Closed-form bounds for an acyclic C₁₄H₁₆ non-Kekulé diradical in the Hubbard model

The molecule is C₁₄H₁₆, with the SMILES [CH2]C=C(C=C)C([CH2])=CC=CC=CC=C. Its 14 carbons, numbered in that order, have one π orbital each, and the 13 bonds are 1–2–3–4–5, 6–7, 8–9–…–14, 3–6 and 6–8. The Hamiltonian is H = −t Σ hᵢⱼ + U Σ nᵢ↑nᵢ↓, where hᵢⱼ = Σσ (c†ᵢσ cⱼσ + h.c.) hops along a bond. Here t = 1 and U = 12, so energies are in units of t.

We bracket E₀, the lowest energy of this finite lattice model with 14 π electrons, from the bond graph and its spectrum. Working figures are rounded, while bounds come from interval arithmetic.

Bounds are rounded outwards (lower ones down, upper ones up), and working figures to the nearest. Gaps and percentages come from the printed bounds, and a percentage after “at least” is rounded down.

The graph is bipartite, with the eight atoms 1, 3, 5, 7, 8, 10, 12 and 14 on one sublattice and six on the other, so by Lieb's theorem the ground state has spin 1. Its adjacency matrix A has two zero eigenvalues, and the others are ±x, where y = x² solves y⁶ − 13y⁵ + 64y⁴ − 151y³ + 178y² − 98y + 19 = 0. So x = 2.15810, 1.83544, 1.50049, 1.14566, 1 and 0.64014. Dropping the repulsion gives E₀ ≥ −2Σx ≥ −16.560.

At half filling the repulsion equals 6Σ(nᵢ − 1)². Give each atom all of its repulsion and half of each hop. Its d neighbours act as one orbital with hopping √d/2, so that star's lowest energy is 3 − √(9 + d). With four of degree 1, eight of degree 2 and two of degree 3, E₀ ≥ −4×0.1623 − 8×0.3167 − 2×0.4642 = −4.1112.

Langer and Mattis's bound splits H − 42 by spin, into two copies of Tσ + 3Σsᵢ(nᵢσ − ½), where Tσ is one spin's hopping and sᵢ = 2nᵢ,−σ − 1 = ±1 is conserved. With s the diagonal matrix of those signs, each is at least −½tr√(A² + 9 − 3(As + sA)). Changing sign on one sublattice reverses only the last term, so by concavity it can be dropped:
E₀ ≥ 42 − tr√(A² + 9) ≈ 42 − 2(3.6956 + 3.5169 + 3.3543 + 3.2113 + 3.1623 + 3.0675) − 2×3 = −4.0158, and the certified bound is E₀ ≥ −4.016.

Counting closed walks avoids the eigenvalues. From tr A² = 26, Jensen's inequality gives E₀ ≥ 42 − 14√(13/7 + 9) ≥ −4.131. The graph has 13 bonds, 14 two-bond paths, 15 three-bond paths and two three-armed stars, so tr A⁴ = 2×13 + 4×14 = 82 and tr A⁶ = 2×13 + 12×14 + 6×15 + 12×2 = 308. The Gauss rule with these moments of y = x² has nodes at the roots of 118y² − 545y + 321, 0.693 and 3.926, with weights 8.958 and 5.042. It can only overestimate √(y + 9), whose fourth derivative is negative, so E₀ ≥ −4.017, which recovers 99% of the 0.115 that Jensen lost.

For upper bounds, let the two spins fill the negative levels of −A with opposite staggered potentials ±Δ. At Δ = 5.8, with ω = √(x² + Δ²), each eigenvalue ±x contributes −x²/ω to the hopping energy and Δ/ω to the total staggered moment.

x | eigenvalues | ω | x²/ω | Δ/ω
2.15810 | 2 | 6.18849 | 0.75259 | 0.93722
1.83544 | 2 | 6.08349 | 0.55377 | 0.95340
1.50049 | 2 | 5.99095 | 0.37581 | 0.96813
1.14566 | 2 | 5.91207 | 0.22201 | 0.98104
1.00000 | 2 | 5.88558 | 0.16991 | 0.98546
0.64014 | 2 | 5.83522 | 0.07023 | 0.99396
0.00000 | 2 | 5.80000 | 0.00000 | 1.00000

The hopping energy is −4.28864, and the moment per atom is m = 0.974173. Each atom's double occupancy is (1 − mᵢ²)/4, and uneven moments only lower the total, so this spin-density wave's repulsion is at most 42(1 − m²) ≈ 2.14145, and E₀ ≤ −2.147. A self-consistent unrestricted determinant reaches −2.150, with |n↑ − n↓| = 0.99 (1, 5, 7, 14), 0.97 (2, 4, 8, 9, 10, 11, 12, 13) and 0.96 (3, 6) on the atoms in brackets.

A product of singlets puts the two-electron ground state on 2–3, 4–5, 6–8, 9–10, 11–12 and 13–14 (6 − √40 = −0.3246 each), and leaves one electron on each of atoms 1 and 7. The other seven bonds average to zero, so E₀ ≤ −1.947.

With the unrestricted determinant, −4.016 ≤ E₀ ≤ −2.150, a gap of 87% of that state's binding energy from separate atoms. A matrix-product state of bond dimension 200 reaches −2.947, so at least 42% of that gap is on the upper side. The ground state is also a trial state at any other U′, with energy E₀ + (U′ − 12)D, where D = Σ⟨nᵢ↑nᵢ↓⟩. Langer and Mattis's bound is −6.181 at U′ = 7 and −1.929 at U′ = 26.5, so (−1.929 + 2.947)/14.5 ≤ D ≤ (−2.947 + 6.181)/5. The mean double occupancy D/14 therefore lies between 0.005 and 0.047.